An infinite Lieb-lattice sheet of O, with a cell of 5 bohr and model ions

The sheet has two perpendicular axes of 5 bohr, and each cell holds O at (0, 0, 0), (1/2, 0, 0), (0, 1/2, 0), given as two fractions of those axes and a height z in bohr. The atoms are clamped model ions, with Z = 6, r_c = 0.55 for O. They repel as point charges, and attract an electron by −Z[erf(2r/r_c + 2) + erf(2r/r_c − 2)]/2r. Electrons, N = 18 per cell, move in all of three-dimensional space with kinetic energy p²/2 and repulsion 1/r (atomic units). Bound the ground-state energy per cell, e, in the limit of large periodic supercells. Then do the same for a second geometry (puckered sheet), with N = 24. That sheet has two perpendicular axes of 3.7 and 5.1 bohr, and each cell holds O at ±(0, 0.09, 1.2), ±(1/2, 0.41, 1.2), given as two fractions of those axes and a height z in bohr.

Bounds are rounded outwards (lower ones down, upper ones up). Gaps, percentages and bounds on energy differences come from the printed numbers.

From below. Replace the repulsion by erf(r/s)/r with s = 0.96, which is smaller and has a positive Fourier transform. Its energy then lies above its tangent at any reference charge (Onsager). Neutralize each ion by Gaussian clouds ∝ exp(−r²/w²), with the charges 4.9 (w = 1.2) + 1.1 (w = 2.6). The electrons become independent, and a cloud of charge q adds q erf(r/√(w² + s²))/r to its ion's potential, which makes it short-ranged:

r | 0.3 | 0.6 | 1 | 2 | 3
O | 2.0 | −2.2 | −2.4 | −0.33 | −0.056

The constants per cell are −N/(s√π) = −10.579 for the electrons' self-energy, −27.423 for the clouds', and 9.845 from the leftover repulsions Σqq′ erfc(d/√(w² + w′² + s²))/d between sites at distance d. They come from these pairs, at unrounded d:

pair | d | number per cell | energy
O–O | 2.500 | 4 | 7.532
O–O | 3.536 | 4 | 1.731
O–O | 5.000 | 6 | 0.348
O–O | 5.590 | 8 | 0.203
O–O | 7.071 | 6 | 0.017
others | – | – | 0.014

Neumann walls can only lower the levels, so cut space at a centred slab of thickness 8. Outside it the potential exceeds −0.041, so nothing there lies below the Fermi level, −0.0555. Each screened ion's potential is negative from the walls on, so adding its mirror images lowers the potential inside and makes it periodic. Those bands are certified with 2267 cosine and plane waves, where a Schur complement for the others costs 0.0067, and on 49 k-points, where concavity in k costs 0.15. With both allowances they sum to at least −14.695, and the occupied ones, with all but the farthest waves' part of that complement, are:

band | parity | near k = 0 | sampled range | electrons | energy
1 | even in z | −1.895 | −1.895 to −1.715 | 2 | −3.648
2 | even in z | −1.237 | −1.514 to −1.237 | 2 | −2.859
3 | even in z | −1.097 | −1.490 to −1.097 | 2 | −2.455
4 | even in z | −0.991 | −0.991 to −0.655 | 2 | −1.621
5 | even in z | −0.792 | −0.792 to −0.230 | 2 | −1.108
6 | odd in z | −0.728 | −0.728 to −0.505 | 2 | −1.288
7 | even in z | −0.223 | −0.491 to −0.032 | 1.8 | −0.572
8 | odd in z | −0.136 | −0.402 to −0.136 | 2 | −0.617
9 | odd in z | 0.013 | −0.357 to 0.015 | 1.02 | −0.197
10 | even in z | −0.116 | −0.243 to 0.093 | 1.02 | −0.167
11 | even in z | −0.077 | −0.077 to 0.181 | 0.16 | −0.013
The energies total −14.545. Concavity, the farthest waves and rounding take off another 0.150.

From above. Take Bloch orbitals that vanish on the walls (2122 waves, periodic parts frozen around each of 16 k-points). Confining the electric field to the slab can only raise its energy (Thomson), which bounds the electrostatics by an Ewald sum over mirror images, whose cores only repel. The freezing damps exchange at separation r by no more than a factor 1 − (r/11)², and what lies beyond is negative and dropped.

trial state | kinetic | ions and Hartree ≤ | exchange ≤ | e ≤ | time
unpolarized | 21.220 | −46.951 | −8.152 | −33.88 | 18 s

The lower bound depends on the clouds as follows, each with its own s. The sums list the three constants in the order above, and gaps are relative to the trial state's exchange energy.

clouds | s | constants + bands | e ≥ | gap to −33.88, over 8.152 | time
points (w = 0) | 1.6 | −6.347 − 38.083 + 1.635 − 8.553 | −51.35 | 214% | 4 s
6 (w = 1.4) | 0.97 | −10.469 − 27.637 + 7.293 − 12.085 | −42.90 | 111% | 3 s
4.9 (w = 1.2) + 1.1 (w = 2.6) | 0.96 | −10.579 − 27.423 + 9.845 − 14.695 | −42.86 | 110% | 4 s

At fixed clouds, s trades two losses, measured here in the best trial state: the dropped repulsion erfc(r/s)/r, mirror images included, and the energy of the density's fluctuations about its mean.

s | dropped repulsion | fluctuations | constants + bands | e ≥
0.43 | 0.711 | 16.1 | −23.617 − 30.067 + 7.990 − 6.892 | −52.59
0.67 | 1.82 | 8.27 | −15.157 − 29.026 + 8.638 − 9.372 | −44.92
0.96 | 3.93 | 4.52 | −10.579 − 27.423 + 9.845 − 14.695 | −42.86
1.2 | 6.28 | 3.04 | −8.463 − 25.958 + 11.221 − 20.757 | −43.96
1.4 | 8.61 | 2.29 | −7.254 − 24.717 + 12.631 − 26.542 | −45.89

The walls can also be moved in. The spreads are the electrons' uncertified rms z.

slab | potential outside ≥ | e ≥ (Neumann) | spread | e ≤ (Dirichlet) | spread
5 | −0.44 | −44.43 | some at the floor | −33.19 | 0.825
6 | −0.19 | −43.16 | some at the floor | −33.68 | 0.874
8 | −0.041 | −42.86 | 0.931 | −33.88 | 0.940

So −42.86 ≤ e ≤ −33.88, a gap of 0.499 per electron. Per cell it is 110% of the trial exchange energy and 27% of the upper bound's size. Narrowing the slab to 5 costs 1.57 below and 0.69 above, and there the proved floor outside, which is not sharp, limits the Fermi level. At s = 0.96 the two losses make up 43.8% and 50.3% of the gap, and the band sum's allowances 1.7%, which leaves 4.2% for the rest.

The second sheet. With s = 0.92 and the clouds 4.4 (w = 1.1) + 1.6 (w = 2.2), the pair terms include 7.05 from 4 O–O at 2.467, 3.02 from 2 O–O at 2.570, 1.08 from 4 O–O at 3.700, 0.76 from 4 O–O at 3.931 and 1.45 from 8 O–O at 3.960. In a slab of 10, the floor outside is −0.026 and the bands fill to that floor:

band | near k = 0 | sampled range | electrons | energy
1 | −1.919 | −1.919 to −1.540 | 2 | −3.535
2 | −1.618 | −1.787 to −1.456 | 2 | −3.203
3 | −1.212 | −1.399 to −1.124 | 2 | −2.508
4 | −0.851 | −1.340 to −0.827 | 2 | −2.105
5 | −0.755 | −0.920 to −0.515 | 2 | −1.598
6 | −0.655 | −0.883 to −0.515 | 2 | −1.441
7 | −0.602 | −0.740 to −0.450 | 2 | −1.149
8 | −0.377 | −0.740 to −0.377 | 2 | −0.981
9 | −0.351 | −0.410 to −0.249 | 2 | −0.687
10 | −0.194 | −0.393 to −0.154 | 2 | −0.504
11 | −0.151 | −0.158 to 0.065 | 1.4 | −0.132
12 | −0.046 | −0.158 to 0.084 | 0.76 | −0.053
13 | 0.076 | −0.046 to 0.269 | 0.13 | −0.006
The floor takes the other 1.71 of the 24 electrons, with energy −0.044. The energies total −17.946. Concavity, the farthest waves and rounding take off another 0.204.

trial state | kinetic | ions and Hartree ≤ | exchange ≤ | e ≤ | time
unpolarized | 29.05 | −62.58 | −11.00 | −44.5 | 45 s

clouds | s | constants + bands | e ≥ | gap to −44.5, over 11.00 | time
points (w = 0) | 1.6 | −8.46 − 50.78 + 2.45 − 12.53 | −69.4 | 226% | 21 s
6 (w = 1.4) | 0.93 | −14.56 − 37.14 + 11.17 − 16.56 | −57.1 | 115% | 22 s
4.4 (w = 1.1) + 1.6 (w = 2.2) | 0.92 | −14.72 − 38.05 + 14.03 − 18.15 | −56.9 | 113% | 22 s

s | dropped repulsion | fluctuations | constants + bands | e ≥
0.41 | 0.897 | 22.8 | −33.03 − 41.74 + 11.18 − 8.10 | −71.7
0.64 | 2.32 | 11.8 | −21.16 − 40.29 + 12.16 − 11.27 | −60.6
0.92 | 5.13 | 6.45 | −14.72 − 38.05 + 14.03 − 18.15 | −56.9
1.2 | 9.16 | 4.03 | −11.28 − 35.58 + 16.73 − 28.74 | −58.9
1.4 | 12.8 | 3.05 | −9.67 − 33.80 + 19.23 − 37.80 | −62.1

slab | potential outside ≥ | e ≥ (Neumann) | spread | e ≤ (Dirichlet) | spread
7 | −0.39 | −59.0 | some at the floor | −43.6 | 1.46
8 | −0.16 | −57.5 | some at the floor | −44.2 | 1.50
10 | −0.026 | −56.9 | some at the floor | −44.5 | 1.56

So −56.9 ≤ e ≤ −44.5, a gap of 0.517 per electron. Per atom (3 in the first cell and 4 in the second), the second energy minus the first lies between −3.0 and 3.2, though the upper bounds alone differ by 0.2.